3-state Potts model on the honeycomb lattice, with J₁, J₂, J₄, J₅ and J₆

The infinite honeycomb lattice consists of the integer points (x, y) with x − y not divisible by 3, with metric R² = x² + xy + y². Each site has one of 3 colours s, and H = Σ J δ(sᵢ, sⱼ), counting each pair once, with couplings labelled by symmetry class.

class | R² | example | pairs per site
1 | 1 | (1,0) to (0,1) | 3/2
2 | 3 | (2,0) to (0,1) | 3
4 | 7 | (−2,0) to (0,1) | 3
5 | 9 | (−2,0) to (1,0) | 3
6 | 12 | (−2,0) to (0,2) | 3

Bound the ground-state energy per site, E₀, for (J₁, J₂, J₄, J₅, J₆) = (3, 1, 1, 2, 1), (4, −1, 3, 2, −3) and (12, −11, −4, 3, 11).

With spatial averages P = ⟨δ(sᵢ, sⱼ)⟩, the energy per site is E = (3/2)J₁P₁ + 3J₂P₂ + 3J₄P₄ + 3J₅P₅ + 3J₆P₆. An inequality that holds in every state of a small cluster can be averaged over all the cluster's symmetry images. That makes it a linear constraint on these moments in any configuration, periodic or not. Below, a, b, c, … are the values on a cluster's sites, in order, and brackets give the classes of their pairs. Each step adds a constraint that the last optimum violates, and minimizes E again. The steps were picked from a wider search, with the final certificate known.

For (3, 1, 1, 2, 1), E = (9/2)P₁ + 3P₂ + 3P₄ + 6P₅ + 3P₆. Term by term, E ≥ 0 at the moments (P₁, P₂, P₄, P₅, P₆) = (0, 0, 0, 0, 0).
On the 4-site cluster a (−2,0), b (1,0), c (0,1), d (0,2) [bc, cd in class 1; bd in 2; ac in 4; ab in 5; ad in 6], unit weights give ⟨Σ N²⟩ = 4 + 4P₁ + 2P₂ + 2P₄ + 2P₅ + 2P₆ ≥ 4+1+1, or L₁ = −1 + 2P₁ + P₂ + P₄ + P₅ + P₆ ≥ 0. Here N is the total weight of the sites of one colour, and 3 integers with a given sum have the least Σ N² when as equal as possible. It was −1 at the last optimum; now linear programming gives E ≥ 9/4 at (1/2, 0, 0, 0, 0).
On the 4-site cluster a (1,0), b (4,0), c (0,2), d (1,3) [ac, cd in 2; ab, ad, bd in 5; bc in 6], unit weights give ⟨Σ N²⟩ = 4 + 4P₂ + 6P₅ + 2P₆ ≥ 4+1+1, or L₂ = −1 + 2P₂ + 3P₅ + P₆ ≥ 0. It was −1; now E ≥ 21/8 at (1/4, 1/2, 0, 0, 0).
On the centred triangle a (−1,0), b (2,0), c (0,1), d (−1,3) [ac, bc, cd in 2; ab, ad, bd in 5], weights 1, 1, −1, 1 give ⟨Σ N²⟩ = 4 − 6P₂ + 6P₅ ≥ 1+1, or L₃ = 1 − 3P₂ + 3P₅ ≥ 0. It was −1/2; now E ≥ 11/4 at (1/6, 1/3, 0, 0, 1/3).
On a (1,0), b (0,1), c (3,1), d (0,2) [ab, bd in 1; ad in 2; ac, cd in 4; bc in 5], unit weights give ⟨Σ N²⟩ = 4 + 4P₁ + 2P₂ + 4P₄ + 2P₅ ≥ 4+1+1, or L₄ = −1 + 2P₁ + P₂ + 2P₄ + P₅ ≥ 0. It was −1/3; now E ≥ 14/5 at (4/15, 2/5, 0, 1/15, 0).
On a (0,−2), b (1,0), c (2,0), d (−2,2) [bc in 1; ab, bd in 4; ac, ad, cd in 6], unit weights give ⟨Σ N²⟩ = 4 + 2P₁ + 4P₄ + 6P₆ ≥ 4+1+1, or L₅ = −1 + P₁ + 2P₄ + 3P₆ ≥ 0. It was −11/15; now E ≥ 61/21 at (8/63, 23/63, 11/63, 2/63, 11/63).
On a (−2,0), b (1,0), c (0,1), d (−3,2), e (0,2) [bc, ce in 1; ad, be in 2; ac, cd in 4; ab, de in 5; ae, bd in 6], unit weights give ⟨Σ N²⟩ = 5 + 4P₁ + 4P₂ + 4P₄ + 4P₅ + 4P₆ ≥ 4+4+1, or L₆ = −1 + P₁ + P₂ + P₄ + P₅ + P₆ ≥ 0. It was −8/63; now E ≥ 3 at (0, 1/3, 1/3, 0, 1/3).
The certificate is E − 3 = 3L₆ + (3/2)P₁ + 3P₅, in which no term is negative. From above, a search of periodic cells suggests colour 1 at (0,−1), (2,0), (4,0), (0,1), (5,1), (1,2); colour 2 at (−1,0), (1,0), (2,1), (0,2), (0,4), (1,5); otherwise colour 3, with periods (3,3), (−3,6) (18-site 3×3 cell). Per cell 0 of 27, 18 of 54, 18 of 54, 0 of 54 and 18 of 54 pairs are alike, which matches the optimum, so E₀ = 3.
Relative to the ordering energy (a uniformly random configuration’s energy minus this one’s), 13/2 − 3 = 7/2, the gap went 86%, 21%, 11%, 7.1%, 5.7%, 2.7%, 0, and dropping one constraint reopens it to 2.7% (L₆). For general couplings the multipliers are 2J₂ − J₄ − J₆ on L₂, J₂ + J₄ − 2J₆ on L₄, J₄ + 4J₆ − 2J₂ on L₆, (3J₁ − 6J₄)/2 on P₁ and J₄ + 3J₅ + J₆ − 5J₂ on P₅. Varying J₆ alone, the proof holds for 1/4 ≤ J₆ ≤ 1.

For (4, −1, 3, 2, −3), E = 6P₁ − 3P₂ + 9P₄ + 6P₅ − 9P₆. With L₁ to L₆, E ≥ −9 at (0, 2/3, 0, 1/3, 1).
On (1,0), (4,0), (0,2) [ac in 2; ab in 5; bc in 6], weights 1, 1, −1 give ⟨Σ N²⟩ = 3 − 2P₂ + 2P₅ − 2P₆ ≥ 1, or L₇ = 1 − P₂ + P₅ − P₆ ≥ 0. It was −1/3; now E ≥ −15/2 at (0, 1/2, 0, 1/2, 1).
The certificate is E + 15/2 = (3/2)L₄ + (9/2)L₇ + 3P₁ + 6P₄ + (9/2)(1 − P₆). Take colour 1 at (0,1), (2,1); colour 2 at (2,0), (3,1), (1,2); otherwise colour 3, with periods (2,2), (−2,4) (8-site 2×2 cell). Per cell 0 of 12, 12 of 24, 0 of 24, 12 of 24 and 24 of 24 pairs are alike, which matches the optimum, so E₀ = −15/2.
Relative to the ordering energy, 3 + 15/2 = 21/2, the gap went 14%, 0, and dropping one constraint reopens it to 14% (L₄) or 14% (L₇). The simpler choice of colour 1 where x − y ≡ 1 mod 3; otherwise colour 2 (2-site cell) has moments (0, 1, 0, 1, 1), so the certificate's nonzero term is L₄ = 1, and it lies (3/2)·1 = 3/2 above the lower bound.

For (12, −11, −4, 3, 11), E = 18P₁ − 33P₂ − 12P₄ + 9P₅ + 33P₆. With L₁ to L₇, E ≥ −39 at (0, 1, 1, 2/3, 0).
On (0,−1), (1,0), (2,1) [ab, bc in 2; ac in 6], weights 1, −1, 1 give ⟨Σ N²⟩ = 3 − 4P₂ + 2P₆ ≥ 1, or L₈ = 1 − 2P₂ + P₆ ≥ 0. It was −1; now E ≥ −27 at (0, 1/2, 1, 1/6, 0).
On (1,−1), (−2,0), (0,2) [ab, ac in 4; bc in 6], weights −1, 1, 1 give ⟨Σ N²⟩ = 3 − 4P₄ + 2P₆ ≥ 1, or L₉ = 1 − 2P₄ + P₆ ≥ 0. It was −1; now E ≥ −21 at (0, 1/2, 1/2, 1/6, 0).
On a (0,−1), b (1,−1), c (1,0), d (2,0), e (2,1), with [ab] for δ(a, b), add these lines, whose means follow the arrows:
  [ab] + [bc] + [cd] + [de] → 4P₁
  −([ac] + [bd] + [ce]) → −3P₂
  −([ad] + [be]) → −2P₄
  [ae] → P₆
Over 3⁵ states the least sum is −2, so L₁₀ = 2 + 4P₁ − 3P₂ − 2P₄ + P₆ ≥ 0. It was −1/2; now E ≥ −75/4 at (1/8, 1/2, 1/2, 1/6, 0).
On a (2,−2), b (0,−1), c (3,−1), d (−2,0), e (1,0), f (4,0), g (−1,1), k (2,1), l (0,2), add:
  2([bg] + [ck]) − 2([be] + [ce] + [eg] + [ek]) − 4([ab] + [ac] + [gl] + [kl]) − 6([bd] + [cf] + [dg] + [fk]) → −44P₂
  2([bc] + [gk]) + [de] + [ef] − 4([ag] + [ak] + [bl] + [cl]) → −10P₅
  11([ad] + [af] + [dl] + [fl]) + 10[al] + 2([bk] + [cg]) → 58P₆
Over 3⁹ states the least sum is −20, so L₁₁ = 10 − 22P₂ − 5P₅ + 29P₆ ≥ 0. It was −11/6; now E ≥ −487/27 at (2/27, 35/81, 1/2, 8/81, 0).
On a (2,−2), b (3,−2), c (0,−1), d (1,−1), e (3,−1), f (−1,0), g (2,0), k (−1,1), l (0,1), m (2,1), o (0,2), p (1,2), add:
  4([ad] + [cd] + [eg] + [gm] + [kl] + [lo]) + 3([ab] + [be] + [cf] + [fk] + [mp] + [op]) → 42P₁
  [ae] + [ck] + [mo] − 2([ac] + [dg] + [dl] + [em] + [gl] + [ko]) − 3([bd] + [bg] + [df] + [fl] + [gp] + [lp]) → −27P₂
  −5([af] + [bc] + [bm] + [ep] + [fo] + [kp]) → −30P₄
  [ak] + [am] + [bl] + [ce] + [co] + [dp] + [eo] + [fg] + [km] → 9P₅
  5([ao] + [cm] + [ek]) + 3([bf] + [bp] + [fp]) → 24P₆
Over 3¹² states the least sum is −21, so L₁₂ = 7 + 14P₁ − 9P₂ − 10P₄ + 3P₅ + 8P₆ ≥ 0. It was −5/9; now E ≥ −8905/513 at (43/513, 35/81, 235/513, 8/81, 0).
On a cluster of 12 sites, optimized weights (not listed), checked on all 3¹² states, give L₁₃ = 16 − 121P₂ + 211P₅ + 162P₆ ≥ 0. It was −139/9; now E ≥ −118801/6984 at (751/6984, 10397/20952, 437/873, 3413/20952, 139/2328).
On a (0,−2), b (2,−2), c (0,−1), d (1,−1), e (−2,0), f (−1,0), g (1,0), k (2,0), l (−1,1), m (0,1), o (−2,2), p (0,2), add:
  2([cd] + [cf] + [dg] + [fl] + [gm] + [lm]) + [ac] + [bd] + [ef] + [gk] + [lo] + [mp] → 18P₁
  −([cg] + [cl] + [df] + [dm] + [fm] + [gl]) − 2([ad] + [af] + [bc] + [bg] + [ce] + [dk] + [el] + [fo] + [gp] + [km] + [lp] + [mo]) → −30P₂
  −2([ag] + [al] + [bf] + [bm] + [ck] + [co] + [de] + [dp] + [em] + [fp] + [go] + [kl]) → −24P₄
  −([am] + [bl] + [cp] + [do] + [eg] + [fk]) → −6P₅
  4([ak] + [ao] + [be] + [bp] + [ep] + [ko]) → 24P₆
Over 3¹² states the least sum is −24, so L₁₄ = 4 + 3P₁ − 5P₂ − 4P₄ − P₅ + 4P₆ ≥ 0. It was −593/6984; now E ≥ −340749/20098 at (811/10049, 737/1546, 4711/10049, 3277/20098, 903/20098).
The certificate is E + 340749/20098 = (11275/4638)L₁₀ + (845/1546)L₁₁ + (27109/60294)L₁₂ + (526/10049)L₁₃ + (6637/10049)L₁₄. Take colour 1 at (0,−1), (3,−1), (1,0), (0,1), (1,2), (4,2), (−1,3), (2,4); colour 2 at (4,−1), (−1,0), (2,0), (3,1), (0,2), (1,3), (4,3), (−1,4); otherwise colour 3, with periods (6,0), (0,6) (24-site 2√3×2√3 cell). Per cell 3 of 36, 30 of 72, 33 of 72, 12 of 72 and 0 of 72 pairs are alike, and the moments are (1/12, 5/12, 11/24, 1/6, 0), so −340749/20098 ≤ E₀ ≤ −65/4. The gap, (11275/4638)·(1/6) + (27109/60294)·(1/3) + (526/10049)·(3/4) + (6637/10049)·(1/6) = 28313/40196, comes from L₁₀ = 1/6, L₁₂ = 1/3, L₁₃ = 3/4 and L₁₄ = 1/6. The search did not close it.
Relative to the ordering energy, 5 + 65/4 = 85/4, the gap went 107%, 51%, 22%, 12%, 8.4%, 5.2%, 3.6%, 3.3%, and dropping one constraint widens it to 4.0% (L₁₀), 5.9% (L₁₁), 4.0% (L₁₂), 5.2% (L₁₃) or 3.6% (L₁₄). The simpler choice of colour 1 at (0,−1), (2,0), (0,1), (1,3); colour 2 at (1,0), (−1,1), (1,2), (0,4); otherwise colour 3, with periods (3,−3), (3,3) (12-site cell) has moments (0, 1/3, 1/2, 1/3, 0), so the certificate's nonzero terms are L₁₁ = 1 and L₁₃ = 46, and it lies (845/1546)·1 + (526/10049)·46 = 59377/20098 above the lower bound.

The searches whose results were kept took 2 s.